A moment bootstrap for the attractive Hubbard model on the checkerboard lattice at n = 3/2

Spin-½ electrons move on an infinite two-dimensional lattice with sites A and B in each cell. Each cell's bonds, with the far end's cell offset in brackets, are of two types:
  α (sides): A–B, A–B(1,0), B–A(0,1), A–B(1,−1), with t = 1
  β (diagonals): A–A(1,0), B–B(0,1), with t = 0.5
Each site has six bonds.

  H = −Σ_bonds t T_ij + Σ_sites U d_i,

with T_ij = Σ_σ (c†_iσ c_jσ + h.c.), n_i = n_i↑ + n_i↓ and d_i = n_i↑ n_i↓. Here U = −6. There are n = 3/2 electrons per site, or 3 per cell, and e is the ground-state energy per site. Which families of operators raise the lower bound on e most?

Bounds on e are rounded outwards (lower ones down, upper ones up). Gaps and percentages come from the rounded bounds.

For any operators O_a, the matrix ⟨O_a† O_b⟩ is positive semidefinite. The expectation values (moments) of a ground state averaged over the symmetries of H obey this. So the least energy of all symmetric moments that do, and that have the given density, is a lower bound, which a sum of squares certifies. Sites are named by position, so B10 is site B of cell (1,0). The equation of motion
  [c↑(A11), H] = −0.5 [c↑(A01) + c↑(A21)] − [c↑(B10) + c↑(B11) + c↑(B20) + c↑(B21)] − 6 n↓(A11) c↑(A11)
suggests which O to try.

Positive density matrices on single bonds, kept throughout, give e ≥ −6.3601. At that optimum the amplitudes g = ⟨c†_i↑ c_j↑⟩ around a site have Σg² = 6 × 0.2395² ≈ 0.344, above Pauli's limit ⟨n↑⟩(1 − ⟨n↑⟩) = 0.750 × 0.250 ≈ 0.188. Operators are taken from windows: those of radius 0 to 2, counted in bonds, around the sites A01 B10 A11 hold 3, 13 and 33 sites. Taking as O every c_i and c†_i in the largest window gives −5.4721. That optimum has Σg² = 4 × 0.165² + 2 × 0.081² ≈ 0.122. The site is empty, spin up, spin down or doubly occupied with probabilities 0.219, 0.031, 0.031 and 0.719, for which Cauchy–Schwarz allows 0.031(√0.219 + √0.719)² ≈ 0.054, so no state has these moments. Adding b_iσ = (2n_i,−σ − 1)c_iσ gives −5.0862. With windows of radius 0, 1 and 2 this bound is −5.4441, −5.0996 and −5.0862.

Upper bounds come from trial states. Uncorrelated sites, filled at random so as to minimize just the on-site terms, have energy −4.5. A BCS state (on-site pair amplitudes up to 0.37) gives e ≤ −4.9280. Separate strips holding 7/9 of the bonds, in matrix-product states of bond dimension 50, give e ≤ −4.8979. A gap is the distance from a lower bound to −4.9280, relative to the energy −4.5 + 4.9280 = 0.4280 gained over the uncorrelated sites.

Each round now tries every remaining family and keeps the best. One-site operators fill the window of radius 1, and the others that of radius 0, which has 3 bonds. Here a pair i, j is a bond; a triple i, j, k is any three connected sites; ñ_i = n_i − 1; S is the spin. Adjoints and all spin components are included. The 4-site ρ is the density matrix of the sites A01 B10 A11 B11. A ground state also has ⟨[H, O]⟩ = 0, which is tried for number-conserving O of low degree whose equation needs no new moments. Each entry is the rise of the rounded lower bound, in percent of the distance 0.1582 from −5.0862 to the upper bound, and 0 stands for anything under 0.05.
family | new moments at first | round 1 | round 2 | round 3 | round 4 | round 5 | round 6
{n_i, n_i², S_i, c†_i c_j} | 80 | 0 | 0 | 0 | 0 | 0 | 0
{c_i c_i, c_i c_j} | 26 | 0 | 0 | 0 | 0 | 0 | 0
ñ_i c_j | 107 | 16.0 | kept | kept | kept | kept | kept
S_i c_j | 108 | 7.1 | 2.1 | 2.7 | 2.4 | kept | kept
c†_i c_j c_j | 110 | 8.8 | 8.5 | kept | kept | kept | kept
S_i S_j | 2 | 0 | 0 | 0 | 0 | 0 | 0
{c†_i b_j, b†_i b_j} | 26 | 0 | 0 | 0 | 0 | 0.1 | 0
S_i b_j | 108 | 1.6 | 1.7 | 0.6 | 0.4 | 1.1 | 0.5
ñ_i b_j | 107 | 11.3 | 4.5 | 2.9 | kept | kept | kept
c†_i c_j c_k | 193 | 0.1 | 0.6 | 0.8 | 0.8 | 0.4 | 0.2
ñ_i ñ_j c_k | 111 | 0 | 0.4 | 0.1 | 0.3 | 0.1 | 0.1
c_i c_j c_k | 3 | 0 | 0 | 0 | 0 | 0 | 0
4-site ρ | 157 | 2.8 | 1.1 | 1.7 | 1.6 | 1.4 | kept
⟨[H, O]⟩ = 0 | 0 | 0 | 0.1 | 0 | 0 | 0.4 | 0.6
Once S_i c_j is in, the gain from S_i b_j grows from 0.4% to 1.1%. Most of what S_i c_j offered in round 1 is also supplied by ñ_i c_j.

In the ladder each row adds to those above it. The last columns are some uncertified means at one optimum. Sums and limits use their unrounded values.
added | moments | largest matrix | seconds for this solve alone | lower bound | gap | d_i | T_ij on α | T_ij on β | S_i·S_j on α | S_i·S_j on β | Σg² | its Cauchy–Schwarz limit
bonds only | 18 | 4 | <0.1 | −6.3601 | 335% | 0.661 | 0.958 | 0.958 | −0.134 | −0.134 | 0.344 | 0.131
c_i | 44 | 33 | <0.1 | −5.4721 | 127% | 0.719 | 0.660 | −0.324 | −0.047 | −0.020 | 0.122 | 0.054
b_i | 102 | 66 | 0.2 | −5.0862 | 37% | 0.699 | 0.450 | −0.016 | −0.016 | −0.002 | 0.051 | 0.084
ñ_i c_j | 209 | 72 | 0.3 | −5.0609 | 31% | 0.697 | 0.444 | −0.023 | −0.021 | −0.0001 | 0.049 | 0.086
c†_i c_j c_j | 315 | 78 | 0.5 | −5.0474 | 28% | 0.695 | 0.447 | −0.037 | −0.021 | −0.002 | 0.050 | 0.089
ñ_i b_j | 420 | 84 | 0.6 | −5.0428 | 27% | 0.695 | 0.446 | −0.034 | −0.022 | −0.0001 | 0.050 | 0.090
S_i c_j | 528 | 90 | 0.8 | −5.0390 | 26% | 0.695 | 0.442 | −0.036 | −0.020 | −0.001 | 0.049 | 0.089
4-site ρ | 650 | 90 | 2 | −5.0368 | 25% | 0.695 | 0.442 | −0.038 | −0.021 | −0.002 | 0.049 | 0.089
⟨[H, O]⟩ = 0 | 650 | 90 | 1 | −5.0359 | 25% | 0.698 | 0.433 | −0.035 | −0.020 | −0.002 | 0.047 | 0.085
all the others at once | 1162 | 105 | 3 | −5.0309 | 24% | 0.697 | 0.435 | −0.036 | −0.020 | −0.003 | 0.047 | 0.087
A spin with six neighbours has Σ_j S_i·S_j ≥ −2. In the row 'c_i', a site holds a spin with probability 0.062, which allows −0.124, yet the sum is −0.227. The later rows respect this to 0.01.

From the bound −5.0359 after round 6, leaving out c_i costs 0.1441; b_i costs 0.1099; c†_i c_j c_j costs 0.0110; ñ_i c_j costs 0.0055; S_i c_j costs 0.0043; ñ_i b_j costs 0.0029; 4-site ρ costs 0.0024; ⟨[H, O]⟩ = 0 costs 0.0009.

The gap 0.1029 of the best bound splits among the terms of H by the difference of their uncertified means:
term | coefficient per site | mean in the bound | in the best trial state | part of the gap
d_i | −6 | 0.6966 | 0.6990 | −0.014
T_ij on α bonds | −2 | 0.4346 | 0.3584 | 0.152
T_ij on β bonds | −0.5 | −0.0363 | 0.0343 | −0.035

Result: −5.0309 ≤ e ≤ −4.9280, a gap of 24%.